The magnetization curve of the spin-(1, ½) XXZ chain

Each cell n ∈ ℤ has spins aₙ and bₙ of lengths 1 and ½ (ħ = 1), and

H = H₀ − h Sᶻ_total, with H₀ = Σₙ [aˣₙbˣₙ + aʸₙbʸₙ + bˣₙaˣₙ₊₁ + bʸₙaʸₙ₊₁ + 3 (aᶻₙbᶻₙ + bᶻₙaᶻₙ₊₁)].

Bound M, the ground state's Sᶻ per cell, for h ≥ 0.

Bounds on energies, M and h are rounded outwards (lower ones down, upper ones up). Widths come from the printed bounds.

Let e(h) be the ground-state energy per cell. At h = 5.4, the translates of

K = 0.5 (aˣ₂bˣ₂ + aʸ₂bʸ₂) + 0.5 (aˣ₃bˣ₃ + aʸ₃bʸ₃) + 0.5 (bˣ₁aˣ₂ + bʸ₁aʸ₂) + 0.5 (bˣ₂aˣ₃ + bʸ₂aʸ₃) + 2 aᶻ₂bᶻ₂ + aᶻ₃bᶻ₃ + bᶻ₁aᶻ₂ + 2 bᶻ₂aᶻ₃ − 2.7 aᶻ₂ − 2.7 aᶻ₃ − bᶻ₁ − 3.4 bᶻ₂ − bᶻ₃

add up to H. The lowest sectors of K begin at −5.8670 for total Sᶻ = ½ (18 states), −5.8664 for 3/2 (12), −5.841 for 5/2 (5) and −5.1 for 7/2 (1). So e(5.4) ≥ −5.8670.

Below, L ≤ e comes in the same way from clusters of up to seven spins, with the best added operator that cancels between translates. These are separate certificates, which are not printed, and L(5.4) = −5.86571 improves on the bound from K. A matrix-product state with ⟨H₀⟩ ≤ ε and magnetization m (both rounded safely) gives e ≤ U = ε − hm, rounded up. Reversing all spins shows that M ≥ 0 for h > 0. A ground state at h is a trial state at h′, so (h′ − h)M ≤ U(h) − L(h′), and the best h′ on each side gives the last column. A cluster certificate proves M = 1.5 for h > 6.562.

h | ε | m | U | L | proved M
0 | −3.16569 | 0.5 | −3.16569 | −3.16571 | within ±0.51
0.6 | −3.16569 | 0.5 | −3.46569 | −3.46571 | 0.49996 to 0.50001
1.2 | −3.16569 | 0.5 | −3.76569 | −3.76571 | 0.49998 to 0.50001
1.8 | −3.16569 | 0.5 | −4.06569 | −4.06571 | 0.49998 to 0.50001
2.4 | −3.16569 | 0.5 | −4.36569 | −4.36571 | 0.49999 to 0.50001
3 | −3.16569 | 0.5 | −4.66569 | −4.66571 | 0.49999 to 0.50001
3.6 | −3.16569 | 0.5 | −4.96569 | −4.96571 | 0.49999 to 0.50002
4.2 | −3.16569 | 0.5 | −5.26569 | −5.26571 | 0.49999 to 0.50002
4.8 | −3.16569 | 0.5 | −5.56569 | −5.56571 | 0.49999 to 0.50004
5.4 | −3.16569 | 0.5 | −5.86569 | −5.86571 | 0.49 to 0.63
6 | −1.007 | 0.8708 | −6.2318 | −6.2407 | 0.61 to 1.12
6.6 | 3 | 1.5 | −6.9 | −6.9 | 1.5

The trial energy −3.16569 − 0.5h exceeds L(0) by at most 0.00002 and L(5.4) by at most 0.00002, so 0.5 − 0.00002/h ≤ M ≤ 0.5 + 0.00002/(5.4 − h) in between. For 1.35 ≤ h ≤ 4.05, this keeps M within 0.49998 to 0.50002, where 1/2 is 1/3 of saturation. The trial state at h = 0 has, averaged over n, ⟨aᶻₙ⟩ = 0.972, ⟨bᶻₙ⟩ = −0.472, ⟨aˣₙbˣₙ + aʸₙbʸₙ⟩ = −0.165, ⟨bˣₙaˣₙ₊₁ + bʸₙaʸₙ₊₁⟩ = −0.165, ⟨aᶻₙbᶻₙ⟩ = −0.473 and ⟨bᶻₙaᶻₙ₊₁⟩ = −0.473.

At h = 3, the rows 0 and 5.4 give (−3.16571 + 4.66569)/3 ≤ M ≤ (−4.66569 + 5.86571)/2.4. That interval depends on the cluster (a run of sites in the order a₁, b₁, a₂, …) as follows. The row b₁…b₃ beats the −5.8670 of K on the same cluster, because K has only simple weights and no other added operator.

best of up to three clusters of each length, by the sum of both L | L(0) | L(5.4) | M(3) | width, as a part of saturation | time
a₁b₁a₂ | −3.213 | −6.146 | 0.48 to 0.62 | 9.3% | 0.08 s
a₁…b₂ | −3.1712 | −5.8705 | 0.4981 to 0.5021 | 0.27% | 0.1 s
b₁…b₃ | −3.16607 | −5.86616 | 0.49987 to 0.50020 | 0.022% | 0.2 s
a₁…b₃ | −3.16584 | −5.86584 | 0.49995 to 0.50007 | 0.0080% | 0.4 s
first table (up to 7 spins) | −3.16571 | −5.86571 | 0.49999 to 0.50001 | 0.0013% | 3 s

The rounded table can't prove an exactly flat plateau, but it limits how wide one can be. A state of magnetization M has ⟨H₀⟩ ≥ L + hM for every row of the first table. To be a ground state it must lie at or below every trial energy, which is possible only between the fields listed here for chosen values of M.

M | ⟨H₀⟩ ≥ | lowest h | highest h
0 | −3.16571 | 0 | (−3.16569 + 3.16571)/0.5 ≤ 0.01
1/2 | −3.16571 | 0 | (−1.007 + 3.16571)/(0.8708 − 0.5) ≤ 5.83
1 | −0.2407 | (−0.2407 + 1.007)/(1 − 0.8708) ≥ 5.93 | (3 + 0.2407)/(1.5 − 1) ≤ 6.49